A strict-correlation bound on the ground state of seven electrons hopping on 7 sites of a simple cubic lattice

A finite lattice model has seven spin-½ electrons, at most two per site. The sites are A (0,1,0), B (1,1,0), C (0,0,1), D (1,0,1), E (0,1,1), F (1,1,1), G (1,2,1). The softened Coulomb pair energy 300/√(r² + 4) is rounded to w = 134, 122, 113, 106, 100 at squared distances r² = 1, 2, 3, 4, 5. A pair on one site has w = 150. An attraction −w to each of A and D (−150 on the site itself) gives the rounded site energies v = A −263, B −256, C −256, D −263, E −256, F −256, G −219. With n_i counting the particles on site i, the Hamiltonian is Ĥ = T + Σ v_i n_i + W, where W is the total repulsion and T hops with amplitude −t = −50 along the bonds AB, AE, BF, CD, CE, DF, EF, FG. E₀ is its lowest eigenvalue.

Bounds are rounded outwards (lower ones down, upper ones up). Gaps come from the printed numbers.

The pair energies are
    A   B   C   D   E   F   G
A 150 134 122 113 134 122 113
B     150 113 122 122 134 122
C         150 134 134 122 100
D             150 122 134 106
E                 150 134 122
F                     150 134
G                         150

Upper bounds. Without hopping, the best configuration (list of occupied sites) is AACDDGG, with repulsion 2490 and site energy −1746, so E₀ ≤ 744. A trial vector from diagonalizing 1225 states of least |S_z| gives E₀ ≤ 411.08, with ⟨n⟩ = A 1.12, B 0.85, C 1.14, D 1.15, E 0.70, F 0.74, G 1.30. Gaps are relative to the 332.92 that hopping gains.

Lower bounds. For any potential u, Ĥ = (T + Σ (v_i + u_i) n_i) + (W − Σ u_i n_i). The first part describes free fermions, and is at least the sum of its lowest filled levels, which are rounded down here. The second is classical, and is at least its minimum over the 393 configurations.
1. Take u = 0. The filled levels sum to −2·382.57 − 2·309.78 − 2·288.47 − 249.73 = −2211.37. The classical minimum is 2489, at ABCCDGG. So E₀ ≥ 277.63 (gap 40%).
2. Take u = −v, which leaves bare hopping. The filled levels sum to −2·126.22 − 2·50.00 − 2·39.62 + 0.00 = −431.68. The classical minimum is 2490 − 1746 = 744, at AACDDGG. So E₀ ≥ 312.32 (gap 30%).
3. Take the mean field of the trial occupations, Σ_{j≠i} w_ij ⟨n_j⟩ + 75⟨n_i⟩, rounded and shifted: u = (50, 78, 38, 44, 109, 119, 0). The filled levels sum to −2·308.80 − 2·257.75 − 2·239.31 − 194.64 = −1806.36. The classical minimum is 2748 − 650 = 2098, at BBCEEFF. So E₀ ≥ 291.64 (gap 36%).
4. Maximize over u, which is Kohn–Sham theory with the strictly correlated functional, and round: u = (37, 44, 28, 36, 58, 74, 0). The filled levels sum to −2·333.91 − 2·273.49 − 2·251.22 − 214.38 = −1931.62. The classical minimum is 2490 − 174 = 2316, at AACDDGG (tied with ABCCDGG and ABCDEFG). So E₀ ≥ 384.38 (gap 8.0%).

Before u is rounded, mixtures of the free ground states and of the classical minima share one density, A 1.10, B 0.90, C 1.11, D 1.10, E 0.78, F 0.78, G 1.22 (uncertified; rounding makes them total 6.99). The determinant of the filled levels is itself a trial state, with energy at most 414.3. The gap of 26.70 has two sources: the trial vector lies 2.72 above step 4's sum of levels and 23.98 above its classical minimum. Eight of the vector's likeliest configurations are
configuration | repulsion W | Σu | W − Σu above its minimum | probability
ABCDEFG | 2593 | 277 | 0 | 0.054
ABCDEGG | 2526 | 203 | 7 | 0.038
ABCCDFG | 2566 | 247 | 3 | 0.032
ABCCDGG | 2489 | 173 | 0 | 0.026
AACCDFG | 2570 | 240 | 14 | 0.024
AACDEFG | 2600 | 270 | 14 | 0.020
AABCDFG | 2579 | 256 | 7 | 0.019
ABCDDGG | 2501 | 181 | 4 | 0.019

Changing the hopping, with u optimized anew and each gap relative to that hopping's gain:
t | E₀ ≥, with u = 0 | E₀ ≥, best u | E₀ ≤ | gap
3 | 654.1 | 738.82 | 740.87 | 65%
8 | 619.2 | 715.89 | 723.17 | 35%
30 | 444.8 | 551.91 | 574.14 | 13%
50 | 277.6 | 384.38 | 411.08 | 8.0%
80 | 22.4 | 128.37 | 157.85 | 5.0%
300 | −1871.9 | −1767.30 | −1733.99 | 1.3%